Zero-range trimers of two identical ⁴¹K bosons and one ¹⁶¹Dy atom

Two identical ⁴¹K bosons and one ¹⁶¹Dy atom are at rest in the continuum, with orbital angular momentum L = 0. Units are such that ħ²/2m = 1 and 41/161. The ⁴¹K–¹⁶¹Dy and ⁴¹K–⁴¹K pairs have zero-range s-wave forces, which act only while the third particle's wave number q is below Λ = 1. The scattering length is a₁ = −30, −200, −3000, ∞, 1000, 200 or 40 for the first, with a₂ = −50. Enclose the trimers' energies E = −B.

Bounds and ranges are rounded outwards (lower ends down, upper ends up), with λ and each entry of Schur's maximum rounded up. Percentage excesses come from the printed bounds.

Counting levels. Below the dimer threshold, the number of levels under −B equals the number of eigenvalues above 1 of the Skorniakov–Ter-Martirosian kernel K(q, q′) on 0 < q < Λ (Birman–Schwinger). With k = ħ²/2m, a pair ij and its spectator l have kinetic energy κp² + νq², where κ = kᵢ + kⱼ and ν = kₗ + kᵢkⱼ/κ, and d(q) is the pair's inverse scattering amplitude. Passing a particle k from a pair κ to a pair κ′ contributes w/(π sin φ) times the Legendre function Q₀(z) = artanh(1/z), where sin φ = k/√(κκ′) and w counts the exchanges:
⁴¹K–¹⁶¹Dy has κ = 202/161 and ν ≈ 1.203, so d₁(q) = √(0.9588q² + 0.7970B) − 1/a₁;
⁴¹K–⁴¹K has κ = 2 and ν ≈ 0.7547, so d₂(q) = √(0.3773q² + (1/2)B) − 1/a₂;
w = 1 and sin φ ≈ 0.2030 give K₁₁ ≈ 1.568 Q₀[((202/161)q² + (202/161)q′² + B)/((82/161)qq′)]/√(d₁(q) d₁(q′));
w = √2 and sin φ ≈ 0.6313 give K₁₂ ≈ 0.7131 Q₀[(2q² + (202/161)q′² + B)/(2qq′)]/√(d₁(q) d₂(q′)).
K is symmetric, and its other blocks vanish. These decimals are rounded, and everything is calculated from the unrounded κ, ν and sin φ.

Scale invariance. At B = 1/a = 0 and without the cut-off, each block multiplies q^(is − 1/2) by 2w sinh(φs)/[s sin 2φ cosh(πs/2)], with q measured in units of √κ. At s = 0 these form the matrix [1.0284, 1.9735; 1.9735, 0], whose top eigenvalue is at most λ = 2.554. It falls to 1 at s₀ ∈ [1.05802, 1.05803], so when every a is infinite there is an Efimov tower, with energy ratios tending to exp(2π/s₀) ≈ 379.4. Since Q₀ is positive and falls as B grows, Schur's test rules out levels below −B if d(q) ≥ λq√(ν/κ) for all q < Λ. Take a₁ = −30. The worst q is Λ, so B ≤ max of κ(λΛ√(ν/κ) + 1/a)² − νΛ², that is of 6.44 and 4.05.

Sharper tests. A trace of K² or K⁴ below 1 also excludes levels. For two-sided bounds, K is interpolated at n Gauss points on each of about 6 panels (more at shallower depths). Analyticity bounds the error in the Hilbert–Schmidt norm by a δ ∝ 3⁻ⁿ, and no eigenvalue moves by more. For the lowest level:
test | B ≥ | B ≤ | its excess over the best lower bound | time
Schur's test | – | 6.44 | 15863% | <0.01 s
tr K² < 1 | – | 0.0810 | 101% | 0.07 s
tr K⁴ < 1 | – | 0.0467 | 16% | 0.05 s
n = 7, δ ≈ 0.075 | 0.014 | 0.064 | 59% | 0.1 s
n = 10, δ ≈ 0.0028 | 0.0396 | 0.0411 | 1.9% | 0.1 s
n = 14, δ ≈ 3.4×10⁻⁵ | 0.040335 | 0.040354 | 0.023% | 0.1 s
n = 19, δ ≈ 1.4×10⁻⁷ | 0.04034455 | 0.04034474 | 0.00047% | 0.1 s
At that level K's largest eigenvalues in size are about 1.000, −0.599, 0.208, −0.131 and 0.044; all but the 1 are slack in the traces. The leading eigenvector is 63% ⁴¹K–¹⁶¹Dy and 37% ⁴¹K–⁴¹K. As the depth below threshold shrinks, the three highest eigenvalues rise (uncertified; the trace runs over all, unrounded):
depth | first | second | third | tr K²
4 | 0.0619 | 0.00042 | 4.0×10⁻⁶ | 0.005198
0.4 | 0.4443 | 0.0322 | 0.00277 | 0.2683
0.04 | 1.002 | 0.2085 | 0.0446 | 1.428
0.004 | 1.343 | 0.4533 | 0.1487 | 2.778
0.0004 | 1.472 | 0.6191 | 0.2570 | 3.600
4×10⁻⁶ | 1.505 | 0.6896 | 0.3324 | 3.959
4×10⁻⁸ | 1.505 | 0.6911 | 0.3352 | 3.972

The spectrum, with n = 19 (14 for the last column) and up to five levels. Depths are measured from the threshold.
a₁ | threshold B | depths of the levels | any other is shallower than
−30 | 0 | [0.04034, 0.04035] | 1×10⁻⁹
−200 | 0 | [0.04865, 0.04866] | 1×10⁻⁹
−3000 | 0 | [0.05009, 0.05010]; [1.410×10⁻⁵, 1.411×10⁻⁵] | 1×10⁻⁹
∞ | 0 | [0.05020, 0.05021]; [1.784×10⁻⁵, 1.785×10⁻⁵] | 1×10⁻⁹
1000 | 1.255×10⁻⁶ | [0.05051, 0.05052]; [2.923×10⁻⁵, 2.924×10⁻⁵] | 1×10⁻⁹
200 | 3.137×10⁻⁵ | [0.05175, 0.05176]; [6.845×10⁻⁵, 6.846×10⁻⁵] | 3×10⁻⁹
40 | 0.0007842 | [0.05759, 0.05760]; [9.672×10⁻⁵, 9.674×10⁻⁵] | 8×10⁻⁸
At a₁ = −30, −200 and −3000 the trimer is Borromean, as no pair binds.